A lower bound worked in full for MgNH₂, (3e, 3o)

The model geometry is planar C2v, with these bond lengths in Å: Mg–N 1.90; each N–H 1.02. Angle: H1–N–H2 107°. H is the Coulomb Hamiltonian of 3 electrons in the 3 natural orbitals of a ²A₁ CASSCF/cc-pVDZ solution, with 9 inner orbitals (6 a₁, 1 b₁, 2 b₂) kept full.

Orbitals (C2v labels; main atomic weights; outer means beyond the valence shells):
1 (b₁): N 2pπ
2 (a₁): on Mg; Mg 3s 75%, Mg 3p 20%
3 (b₁): partly outer N p

With E_pq = Σ_σ a†_pσ a_qσ, and leaving out the constant energy of the nuclei and inner orbitals, H = Σ h_pq E_pq + ½ Σ (pq|rs)(E_pq E_rs − δ_qr E_ps). The integrals below, rounded to whole millihartrees (mEh), define this finite model, whose lower bounds say nothing about the continuum. Those not related to them by permutation symmetry are zero.
h₁₁ = −1084, h₂₂ = −634, h₃₃ = −380, h₁₃ = −165
(11|11) = 563, (22|22) = 309, (33|33) = 466, (11|22) = 187, (11|33) = 493, (22|33) = 199
(12|12) = 3, (13|13) = 132, (23|23) = 9
(11|13) = 166, (12|23) = −2, (13|22) = −3, (13|33) = 150

Enclose its lowest doublet energy E by a trial state and a certificate short enough to check.

Energy bounds are rounded outwards (lower ones down, upper ones up), and floors on eigenvalues and the certificate's constant are rounded down. Gaps come from the printed energies.

The determinant Φ with occupations |210⟩ has E₀ = 2h₁₁ + h₂₂ + (11|11) + 2(11|22) − (12|12) = −1868. These orthogonal functions have its spin:
E₃₁²Φ/2, with coupling to Φ (13|13) = 132, lies −2h₁₁ + 2h₃₃ − (11|11) + (33|33) − 2(11|22) + 2(22|33) + (12|12) − (23|23) = 1329 above it
On Φ and these, H − E₀ has the lower triangle [0; 132, 1329]. The coefficients 1, −0.1 give E ≤ −1868 − 13.11/1.01 ≤ −1880.98. Full CI, which is numerically exact, gives E ≤ −1880.998, so the correlation energy E₀ − E is 12.998 mEh.

On 3 electrons, H is a sum over pairs of K = (h + h′)/2 + v, where h and h′ act on the pair's two electrons and v is their repulsion. A doublet has on average 1.5 singlet and 1.5 triplet pairs. Each costs at least K's lowest eigenvalue for its spin (the D condition). The normalized pair 11 has 2×(−1084)/2 + 563 = −521.0, and 12 has (−1084 − 634)/2 + 187 ± 3. Here are K's blocks, as rounded lower triangles, each with a floor on its eigenvalues that was proved by exact elimination.
Singlet 11, 13, 22, 33: [−521.0; 118.1, −107.0; 3.0, −2.8, −325.0; 132.0, 95.5, 9.0, 86.0] ≥ −569.4
Singlet 12, 23: [−669.0; −87.5, −299.0] ≥ −688.7
Triplet 12, 23: [−675.0; 83.5, −317.0] ≥ −693.6
Triplet 13: −371.0
So E ≥ −1.5×688.7 − 1.5×693.6 ≥ −2073.5, a gap of 1481% of the correlation energy.

Holes give the Q condition. The full shell has the Fock elements F₁₁ = −1084 + 563 + 2×187 − 3 + 2×493 − 132 = 704, F₂₂ = −634 + 309 + 2×187 − 3 + 2×199 − 9 = 435, F₃₃ = −380 + 466 + 2×493 − 132 + 2×199 − 9 = 1329 and F₁₃ = 147, and the energy tr(h + F) = 370. Its 3 holes have −F for h and the same repulsion, and form 1.5 singlet and 1.5 triplet pairs.
Singlet 11, 13, 22, 33: [−141.0; 130.8, −391.5; 3.0, −2.8, −126.0; 132.0, 108.2, 9.0, −863.0] ≥ −901.1
Singlet 12, 23: [−379.5; −78.5, −674.0] ≥ −693.7
Triplet 12, 23: [−385.5; 74.5, −692.0] ≥ −709.2
Triplet 13: −655.5
So E ≥ 370 − 1.5×901.1 − 1.5×709.2 ≥ −2045.5, a gap of 1266%.

Subtracting squares first does better. Let γ_pq = ⟨E_pq⟩ and Γ_pq,rs = Σ_στ ⟨a†_pσ a†_qτ a_sτ a_rσ⟩ = Γ_qp,sr = Γ_rs,pq in a real state, so that ⟨H⟩ = Σ h_pq γ_pq + ½ Σ (pr|qs) Γ_pq,rs. ‖B‖² is ⟨B†B⟩ summed over any spin components, P†_pq = a†_p↑a†_q↓ + a†_q↑a†_p↓ (one term if p = q), and σ_pq = a†_p σ a_q with Pauli's matrices.
s₁ = ‖P†₁₁ + 0.43P†₁₃ + 0.1P†₃₃‖² = 1.3798 − 1.1849γ₁₁ − 0.1949γ₃₃ − 0.946γ₁₃ + 0.5Γ₁₁,₁₁ + 0.1849Γ₁₃,₁₃ + 0.1849Γ₁₃,₃₁ + 0.005Γ₃₃,₃₃ + 0.86Γ₁₁,₁₃ + 0.1Γ₁₁,₃₃ + 0.086Γ₁₃,₃₃
s₂ = ‖σ₁₃ − 0.1σ₃₁ + 0.01σ₂₂‖² = 0.03γ₁₁ + 0.0003γ₂₂ + 3γ₃₃ − 2.02Γ₁₃,₁₃ − 1.01Γ₁₃,₃₁ − 0.0003Γ₂₂,₂₂ + 0.6Γ₁₁,₃₃ − 0.036Γ₁₂,₂₃ − 0.018Γ₁₂,₃₂

In ⟨H⟩ − 352.4s₁ − 117.6s₂, these coefficients change:
constant: −1.3798×352.4 ≥ −486.25
γ₁₁: −1084 + 1.1849×352.4 − 0.03×117.6 ≈ −669.97
γ₂₂: −634 − 0.0003×117.6 ≈ −634.04
γ₃₃: −380 + 0.1949×352.4 − 3×117.6 ≈ −664.12
γ₁₃: −330 + 0.946×352.4 ≈ 3.37
Γ₁₁,₁₁: 281.5 − 0.5×352.4 = 105.3
Γ₁₃,₁₃: 493 − 0.1849×352.4 + 2.02×117.6 ≈ 665.39
Γ₁₃,₃₁: 132 − 0.1849×352.4 + 1.01×117.6 ≈ 185.62
Γ₂₂,₂₂: 154.5 + 0.0003×117.6 ≈ 154.54
Γ₃₃,₃₃: 233 − 0.005×352.4 ≈ 231.24
Γ₁₁,₁₃: 332 − 0.86×352.4 ≈ 28.94
Γ₁₁,₃₃: 132 − 0.1×352.4 − 0.6×117.6 = 26.2
Γ₁₂,₂₃: −4 + 0.036×117.6 ≈ 0.23
Γ₁₂,₃₂: −6 + 0.018×117.6 ≈ −3.88
Γ₁₃,₃₃: 300 − 0.086×352.4 ≈ 269.69
Sharing each, unrounded, among its equal moments gives new integrals, and a new K.
Singlet 11, 13, 22, 33: [−459.37; 21.65, 183.97; 3.00, −2.83, −324.96; 26.20, 191.89, 9.00, −201.64] ≥ −462.06
Singlet 12, 23: [−462.00; −0.98, −441.08] ≥ −462.05
Triplet 12, 23: [−468.00; 1.22, −459.08] ≥ −468.17
Triplet 13: at least −187.27
So E ≥ −486.25 − 1.5×462.06 − 1.5×468.17 ≥ −1881.60, a gap of 4.6%, and with the short trial state −1881.60 ≤ E ≤ −1880.98.

What each square buys, with the weights optimized afresh each time:
square | E ≥ with those up to it | E ≥ with all but it
s₁ | −1887.8 | −2073.3
s₂ | −1881.6 | −1887.8

A semidefinite program over all squares of aa, a†a† and a†a (DQG) certifies −1881.033 (a gap of 0.27%, in 0.02 s). Adding T1 and T2′, the sums of two squares of cubic operators whose three-electron terms cancel, gives −1880.999 (exact but for rounding).